Three-spin clusters in a Heisenberg magnet on a graph of five sites and five bonds

Site i has spin sᵢ and spin vector Sᵢ (ħ = 1). Enclose the lowest eigenvalue E₀ of
  (a) H = S₁·S₂ + S₂·S₃ + S₂·S₄ + S₃·S₄ + S₄·S₅, with all spins 1/2
  (b) H = 3S₁·S₂ + 4S₂·S₃ + 3S₂·S₄ + 2S₃·S₄ + 2S₄·S₅, with all spins 1/2
  (c) H = 2S₁·S₂ + S₂·S₃ + 2S₂·S₄ + S₃·S₄ + 2S₄·S₅, with all spins 1/2

Bounds are rounded outwards (lower ones down, upper ones up). Percentages come from the rounded numbers as printed.

(a) Giving each term its own lowest eigenvalue, E₀ ≥ −15/4. On the doublets of three spins ½, the swaps 2Sᵢ·Sⱼ + ½ act as reflections in mirrors 60° apart. So a cluster with couplings u, v, w has the levels −(u + v + w)/4 ± R/2, with R² = u² + v² + w² − uv − uw − vw, and a quartet at (u + v + w)/4. Split H into these parts:
  (2/3)S₁·S₂ + (1/3)S₂·S₃ has R² = 4/9 + 1/9 − 2/9 = 1/3, minimum −1/4 − √3/6
  (1/3)S₁·S₂ + (1/6)S₂·S₄ has R² = 1/9 + 1/36 − 1/18 = 1/12, minimum −1/8 − √3/12
  (2/3)S₂·S₃ + (2/3)S₂·S₄ + (2/3)S₃·S₄ has R² = 4/9 + 4/9 + 4/9 − 4/9 − 4/9 − 4/9 = 0, minimum −1/2
  (1/6)S₂·S₄ + (1/3)S₄·S₅ has R² = 1/36 + 1/9 − 1/18 = 1/12, minimum −1/8 − √3/12
  (1/3)S₃·S₄ + (2/3)S₄·S₅ has R² = 1/9 + 4/9 − 2/9 = 1/3, minimum −1/4 − √3/6
The shared terms add up: 2/3 + 1/3 = 1 for S₁·S₂, S₃·S₄; 1/3 + 2/3 = 1 for S₂·S₃, S₄·S₅; 1/6 + 2/3 + 1/6 = 1 for S₂·S₄. So E₀ ≥ −5/4 − √3/2 ≥ −2.1161.

For an upper bound, take −a + b − c, where a = (1,2)(3,4), b = (1,2)(4,5), c = (2,3)(4,5) are products of singlets (↑↓ − ↓↑)/√2, with the free spin up. Between two of them, Sᵢ·Sⱼ is −3/4 or 3/4 times the overlap if their bonds link i to j in an odd or even number of steps, and otherwise 0. So
  ⟨a|H|a⟩ = (3/4)(−1 − 1) = −3/2
  ⟨a|b⟩ = −1/2, ⟨a|H|b⟩ = (−3/8)(−1 − 1 − 1) = 9/8
  ⟨a|c⟩ = 1/4, ⟨a|H|c⟩ = (3/16)(−1 − 1 + 1 − 1 − 1) = −9/16
  ⟨b|H|b⟩ = (3/4)(−1 − 1) = −3/2
  ⟨b|c⟩ = −1/2, ⟨b|H|c⟩ = (−3/8)(−1 − 1 − 1) = 9/8
  ⟨c|H|c⟩ = (3/4)(−1 − 1) = −3/2
and ⟨H⟩ = [−3/2 − 2·(9/8) + 2·(−9/16) − 3/2 − 2·(9/8) − 3/2]/[1 − 2·(−1/2) + 2·(1/4) + 1 − 2·(−1/2) + 1] = −81/44 ≤ −1.8409.

Hence −2.1161 ≤ E₀ ≤ −1.8409, a gap of 15% of the trial energy's depth below the spectrum's mean (at 0). Numerically (uncertified) E₀ ≈ −1.8680, so the lower bound has 90% of the slack.

(b) Term by term, E₀ ≥ −21/2. Split H into these parts:
  3S₁·S₂ + 2S₂·S₃ has R² = 9 + 4 − 6 = 7, minimum −5/4 − √7/2
  2S₂·S₃ + 2S₂·S₄ + 2S₃·S₄ has R² = 4 + 4 + 4 − 4 − 4 − 4 = 0, minimum −3/2
  S₂·S₄ + 2S₄·S₅ has R² = 1 + 4 − 2 = 3, minimum −3/4 − √3/2
Here 2 + 2 = 4 for S₂·S₃; 2 + 1 = 3 for S₂·S₄. So E₀ ≥ −7/2 − √3/2 − √7/2 ≥ −5.6890.

For an upper bound, take −2a + 3b + c, where a = (1,2)(4,5), b = (2,3)(4,5), c = (1,5)(2,4). So
  ⟨a|H|a⟩ = (3/4)(−3 − 2) = −15/4
  ⟨a|b⟩ = −1/2, ⟨a|H|b⟩ = (−3/8)(−3 − 4 − 2) = 27/8
  ⟨a|c⟩ = −1/2, ⟨a|H|c⟩ = (−3/8)(−3 − 3 − 2) = 3
  ⟨b|H|b⟩ = (3/4)(−4 − 2) = −9/2
  ⟨b|c⟩ = 1/4, ⟨b|H|c⟩ = (3/16)(−3 − 4 − 3 + 2 − 2) = −15/8
  ⟨c|H|c⟩ = (3/4)(−3) = −9/4
and ⟨H⟩ = [4·(−15/4) − 12·(27/8) − 4·3 + 9·(−9/2) + 6·(−15/8) − 9/4]/[4 − 12·(−1/2) − 4·(−1/2) + 9 + 6·(1/4) + 1] = −243/47 ≤ −5.1702.

Hence −5.6890 ≤ E₀ ≤ −5.1702, a gap of 10% of the trial energy's depth below the spectrum's mean (at 0). Numerically E₀ ≈ −5.1844, so the lower bound has 97% of the slack.

(c) Term by term, E₀ ≥ −6. Split H into these parts:
  (2/3)S₁·S₂ + (1/3)S₂·S₃ has R² = 4/9 + 1/9 − 2/9 = 1/3, minimum −1/4 − √3/6
  (4/3)S₁·S₂ + (2/3)S₂·S₄ has R² = 16/9 + 4/9 − 8/9 = 4/3, minimum −1/2 − √3/3
  (2/3)S₂·S₃ + (2/3)S₂·S₄ + (2/3)S₃·S₄ has R² = 4/9 + 4/9 + 4/9 − 4/9 − 4/9 − 4/9 = 0, minimum −1/2
  (2/3)S₂·S₄ + (4/3)S₄·S₅ has R² = 4/9 + 16/9 − 8/9 = 4/3, minimum −1/2 − √3/3
  (1/3)S₃·S₄ + (2/3)S₄·S₅ has R² = 1/9 + 4/9 − 2/9 = 1/3, minimum −1/4 − √3/6
Here 2/3 + 4/3 = 2 for S₁·S₂; 1/3 + 2/3 = 1 for S₂·S₃; 2/3 + 2/3 + 2/3 = 2 for S₂·S₄; 2/3 + 1/3 = 1 for S₃·S₄; 4/3 + 2/3 = 2 for S₄·S₅. So E₀ ≥ −2 − √3 ≥ −3.7321.

For an upper bound, take −a + 3b − c, where a = (1,2)(3,4), b = (1,2)(4,5), c = (1,5)(2,4). So
  ⟨a|H|a⟩ = (3/4)(−2 − 1) = −9/4
  ⟨a|b⟩ = −1/2, ⟨a|H|b⟩ = (−3/8)(−2 − 1 − 2) = 15/8
  ⟨a|c⟩ = 1/4, ⟨a|H|c⟩ = (3/16)(−2 + 1 − 2 − 1 − 2) = −9/8
  ⟨b|H|b⟩ = (3/4)(−2 − 2) = −3
  ⟨b|c⟩ = −1/2, ⟨b|H|c⟩ = (−3/8)(−2 − 2 − 2) = 9/4
  ⟨c|H|c⟩ = (3/4)(−2) = −3/2
and ⟨H⟩ = [−9/4 − 6·(15/8) + 2·(−9/8) + 9·(−3) − 6·(9/4) − 3/2]/[1 − 6·(−1/2) + 2·(1/4) + 9 − 6·(−1/2) + 1] = −33/10 = −3.3.

Hence −3.7321 ≤ E₀ ≤ −3.3, a gap of 13% of the trial energy's depth below the spectrum's mean (at 0). Numerically E₀ ≈ −3.3421, so the lower bound has 90% of the slack.